Contact forces on a line: energy bounds for AAB, AAC and AABC with masses 3 : 1 : 3

Particles on a continuous line, at zero total momentum, have H = Σpᵢ²/2mᵢ − Σgᵢⱼ δ(xᵢ − xⱼ), with ħ = 1, masses m_A = 3, m_B = 1 and m_C = 3, and couplings g_AA = 1, g_AB = 3, g_AC = 3 and g_BC = 4. Like particles are bosons. Bound the bottom E of the spectrum of AAB, AAC and AABC, and test its stability.

Bounds given as decimals are rounded outwards (lower ones down, upper ones up), and decimal values of ε down. Percentages come from the printed numbers.

Pairs. If the kinetic energy is shared out as Σaᵢⱼpᵢⱼ², with pᵢⱼ conjugate to xᵢ − xⱼ, each attractive pair contributes at least −g²/4a. With μ the reduced mass, the naive a = 1/[2μ(N − 1)], for N particles, drops the pairs' overall motion, and Hall and Post's a = (mᵢ + mⱼ)/(2μΣm) does not. Their optimized version also mixes spectators' momenta into each pᵢⱼ (particles are numbered alphabetically). Percentages are gaps to the best upper bound, relative to its size.
For AAB, the attractive pairs AA and AB get a = (1/6, 1/3) and E ≥ −3/2 + 2 × (−27/4) = −15 (52%), or a = (2/7, 8/21) and E ≥ −7/8 + 2 × (−189/32) = −203/16 (29%). With p₁₂ = (p₁ − p₂)/2 and p₁₃ = (p₁ − p₃)/2 + (1/16)p₂, the shares can be a = (0.15040, 0.47786), rounded down, and E ≥ −11.080 (12%).
For AAC, the attractive pairs AA and AC get a = (1/6, 1/6) and E ≥ −3/2 + 2 × (−27/2) = −57/2 (65%), or a = (2/9, 2/9) and E ≥ −9/8 + 2 × (−81/8) = −171/8 (24%). With p₁₂ = (p₁ − p₂)/2 and p₁₃ = (p₁ − p₃)/2 − (3/20)p₂, the shares can be a = (0.1015, 0.2743), rounded down, and E ≥ −18.87 (9.1%).
For AABC, the attractive pairs AA, AB, AC and BC get a = (1/9, 2/9, 1/9, 2/9) and E ≥ −9/4 + 2 × (−81/8) + 2 × (−81/4) − 18 = −81 (88%), or a = (1/5, 4/15, 1/5, 4/15) and E ≥ −5/4 + 2 × (−135/16) + 2 × (−45/4) − 15 = −445/8 (29%). With p₁₂ = (p₁ − p₂)/2, p₁₃ = (p₁ − p₃)/2 + (1/8)p₂ + (3/20)p₄, p₁₄ = (p₁ − p₄)/2 − (1/8)p₂ − (1/12)p₃ and p₃₄ = (p₃ − p₄)/2 − (2/9)(p₁ + p₂), the shares can be a = (0.083779, 0.27646, 0.21990, 0.35670), rounded down, and E ≥ −50.94 (18%).

Orderings. Cut space into the orderings of the particles, and split each contact's g into shares y and y′ for the two orderings that meet there. In one ordering, give the particles numbers u that step up by y from left to right. Completing the squares |∂ᵢΨ + 2mᵢuᵢΨ|², with Σmu shifted to 0, absorbs those shares and leaves the energy ε = −2[Σmu² − (Σmu)²/Σm], so E ≥ min ε. One choice is y = g/2. Another is Barta's, 2mᵢuᵢ = −∂ᵢ ln ψ for ψ = exp(−Σκᵢⱼ|xᵢ − xⱼ|) with κ = μg, and then ε is ψ's local energy. Mirror images are counted together.
For AAB, κ = 3/2 (AA) and 9/4 (AB).
ordering | ε for y = g/2 | 2mu from ψ | its ε
AAB | −6 | −15/4, −3/4, 9/2 | −201/16
ABA | −27 | −15/4, 0, 15/4 | −75/16
Halving is limited by ABA, where u = (0, 3/2, 3) and E ≥ −2[117/4 − (21/2)²/7] = −27 (174%). Barta's choice is limited by AAB, and gives E ≥ −201/16 (27%).
For AAC, κ = 3/2 (AA) and 9/2 (AC).
ordering | ε for y = g/2 | 2mu from ψ | its ε
AAC | −13 | −6, −3, 9 | −21
ACA | −27 | −6, 0, 6 | −12
Halving is limited by ACA, where u = (0, 3/2, 3) and E ≥ −2[135/4 − (27/2)²/9] = −27 (56%). Barta's choice is limited by AAC, and gives E ≥ −21 (21%).
For AABC, κ = 3/2 (AA), 9/4 (AB), 9/2 (AC) and 3 (BC).
ordering | ε for y = g/2 | 2mu from ψ | its ε
AABC | −1149/20 | −33/4, −21/4, 3/2, 12 | −657/16
AACB | −621/20 | −33/4, −21/4, 6, 15/2 | −801/16
ABAC | −324/5 | −33/4, −3, −3/4, 12 | −639/16
ABCA | −411/5 | −33/4, −3, 3, 33/4 | −459/16
ACAB | −216/5 | −33/4, −3, 15/4, 15/2 | −693/16
BAAC | −114/5 | −15/2, −15/4, −3/4, 12 | −873/16
Halving is limited by ABCA, where u = (0, 3/2, 7/2, 5) and E ≥ −2[114 − 27²/10] = −411/5 (91%). Barta's choice is limited by BAAC, and gives E ≥ −873/16 (27%).

Best shares. Maximizing min ε, with y + y′ ≥ g at each contact, is a convex problem, whose solution is rounded here. The last column compares its multipliers with the orderings' probabilities in the best one-term trial state, each rounded so that they add up to 1. For AAB:
ordering | y | ε | probability
AAB | 0.5, 2.08 | −10.057 | 0.733 / 0.667
ABA | 0.92, 0.92 | −10.157 | 0.267 / 0.333
So E ≥ −10.157, and with six decimals in y, E ≥ −10.084 (2.3%, 0.04 s).
For AAC:
ordering | y | ε | probability
AAC | 0.5, 1.794 | −17.47 | 0.639 / 0.598
ACA | 1.206, 1.206 | −17.46 | 0.361 / 0.402
So E ≥ −17.47, and with six decimals in y, E ≥ −17.46 (0.92%, 0.01 s).
For AABC:
ordering | y | ε | probability
AABC | 0.5, 1.507, 1.476 | −43.39 | 0.115 / 0.118
AACB | 0.5, 1.744, 2.524 | −43.39 | 0.208 / 0.202
ABAC | 0.306, 1.493, 1.822 | −43.39 | 0.125 / 0.127
ABCA | 0.35, 2, 1.178 | −43.38 | 0.142 / 0.170
ACAB | 1.099, 1.256, 2.65 | −43.40 | 0.221 / 0.219
BAAC | 2.694, 0.5, 1.901 | −43.39 | 0.189 / 0.164
So E ≥ −43.40, and with six decimals in y, E ≥ −43.39 (0.67%, 0.03 s).

Upper bounds. The state exp(−Σ c × gap between neighbours) is continuous if each rate c depends only on the two groups that the gap separates, and an ordering then has weight Π1/c, as does its mirror image.
For AAB, ψ has c = 15/4 (A|AB) and 9/2 (B|AA), and the weighted mean of its ε gives E ≤ −615/64. Rates (4.2, 4.2) give −9.800, and a sum of six such terms gives −9.861 (0.4 s).
For AAC, ψ has c = 6 (A|AC) and 9 (C|AA), and the weighted mean of its ε gives E ≤ −120/7. Rates (6.4, 8.6) give −17.26, and a sum of six such terms gives −17.30 (0.3 s).
For AABC, ψ has c = 33/4 (A|ABC), 15/2 (B|AAC), 12 (C|AAB), 27/2 (AA|BC) and 45/4 (AB|AC), and the weighted mean of its ε gives E ≤ −2727/64. Rates (9, 7, 12, 13, 12) give −42.94, and a sum of six such terms gives −43.10 (2.0 s).

Result. The same method bounds the fragments, whose energies are the break-up thresholds. For AAB, −10.084 ≤ E ≤ −9.861. The thresholds obey E(AB) ≥ −27/8 and E(AA) ≥ −3/4, so AAB is stable by at least 6.4. For AAC, −17.46 ≤ E ≤ −17.30. The thresholds obey E(AC) ≥ −27/4 and E(AA) ≥ −3/4, so AAC is stable by at least 10. For AABC, −43.39 ≤ E ≤ −43.10. The thresholds obey E(ABC) ≥ −21.42, E(AAC) ≥ −17.46, E(AC) + E(AB) ≥ −10.13 and E(AAB) ≥ −10.09, and the rest are no lower than the last, so AABC is stable by at least 21.